Quenched free energy of a disordered Ising ladder

Ising spins ± sit on an infinite two-leg ladder. A step adds a rung, with weight u if its spins are equal or v if not, times x and y for equal spins along the first and second leg. Steps are independently of type A with (u, v) = (4, 6) or B with (u, v) = (3, 3), equally likely, and x = 2 and y = 4 throughout. Bound γ = lim ⟨ln Z⟩/N = −βf per step.

Bounds are rounded outwards (lower ones down, upper ones up), as are the least and greatest ratios below. Gaps come from the printed numbers.

The state is the last rung, parallel or opposite. From the old state (row) to the new (column), the transfer matrices are A = [36 36; 24 54] and B = [27 18; 18 27].

By Jensen, averaging Z itself bounds γ from above: (1/2)A + (1/2)B = [63 54; 42 81]/2 has the characteristic polynomial 4λ² − 288λ + 2835 and top eigenvalue (72 + 9√29)/2 ≈ 60.2332, so γ ≤ 4.0983. Multiplying each type's matrix by some c > 0 only adds ⟨ln c⟩ to γ, but can improve this annealed bound (Morita). Annealing shifts the types' frequencies to 0.628 and 0.372, and c = (3, 5) counters that. It gives [243 198; 162 297]/2, with eigenvalue (270 + 81√5)/2 ≈ 225.5608, and subtracting (1/2) ln 3 + (1/2) ln 5 leaves γ ≤ 4.0646. Such weights on runs of 2, 3 and 4 steps give 4.0645503, 4.0645503 and 4.0645503. From below, ln Z is convex in the entries' logarithms, so each entry may be replaced by its geometric mean: [31.1769 25.4558; 20.7846 38.1838] has eigenvalue 57.9476, and γ ≥ 4.0595.

End the product of matrices with the column e = (1, 1), which doesn't change γ. A step M after the k steps W multiplies Z by a weighted mean of the ratios of WMe's components to We's, whatever came earlier. So the mean logarithms of the least and greatest ratio bound γ.
k = 0: Ae = (72, 78): 72 to 78; Be = (45, 45): 45. So (1/2) ln 72 + (1/2) ln 45 ≤ γ ≤ (1/2) ln 78 + (1/2) ln 45, or 4.041 ≤ γ ≤ 4.082.
k = 1: AAe = (5400, 5940): 75 to 990/13; ABe = (3240, 3510): 45; BAe = (3348, 3402): 372/5 to 378/5; BBe = (2025, 2025): 45. So (1/4) ln 75 + (1/2) ln 45 + (1/4) ln(372/5) ≤ γ ≤ (1/4) ln(990/13) + (1/2) ln 45 + (1/4) ln(378/5), or 4.0600 ≤ γ ≤ 4.0679.
k = 2: AAAe = (408240, 450360): 378/5 to 834/11; AABe = (243000, 267300): 45; ABAe = (243000, 264060): 75 to 978/13; ABBe = (145800, 157950): 45; BAAe = (252720, 257580): 2340/31 to 530/7; BABe = (150660, 153090): 45; BBAe = (151632, 152118): 1872/25 to 1878/25; BBBe = (91125, 91125): 45. So 4.0636 ≤ γ ≤ 4.0653.
k = 3: AAAAe = (30909600, 34117200): 530/7 to 75.756; AAABe = (18370800, 20266200): 45; AABAe = (18254160, 20091240): 1878/25 to 4134/55; AABBe = (10935000, 12028500): 45; ABAAe = (18370800, 19974600): 378/5 to 75.645; ABABe = (10935000, 11882700): 45; ABBAe = (10935000, 11853540): 75 to 4878/65; ABBBe = (6561000, 7107750): 45; BAAAe = (19128960, 19508040): 984/13 to 4014/53; BAABe = (11372400, 11591100): 45; BABAe = (11314080, 11503620): 2328/31 to 526/7; BABBe = (6779700, 6889050): 45; BBAAe = (11459880, 11503620): 1965/26 to 75.624; BBABe = (6823440, 6845310): 45; BBBAe = (6832188, 6836562): 74.976 to 75.024; BBBBe = (4100625, 4100625): 45. The unrounded ratios give 4.06437 ≤ γ ≤ 4.06468.

Gaps are relative to the plain annealed bound's excess over the last row's midpoint, 0.0337.
k | sequences | γ ≥ | γ ≤ | gap | time
3 | 16 | 4.06437 | 4.06468 | 0.92% | <0.01 s
4 | 32 | 4.064516 | 4.064575 | 0.18% | <0.01 s
5 | 64 | 4.064543 | 4.064556 | 0.039% | <0.01 s
6 | 128 | 4.0645489 | 4.0645512 | 0.0068% | <0.01 s
7 | 256 | 4.06454995 | 4.06455039 | 0.0013% | <0.01 s

The periodic chain AB = [1620 1620; 1620 1890] grows at 4.0629 per step, below γ. Long pure stretches, with eigenvalues 45 + 3√105 and 45, give 4.0670, above γ.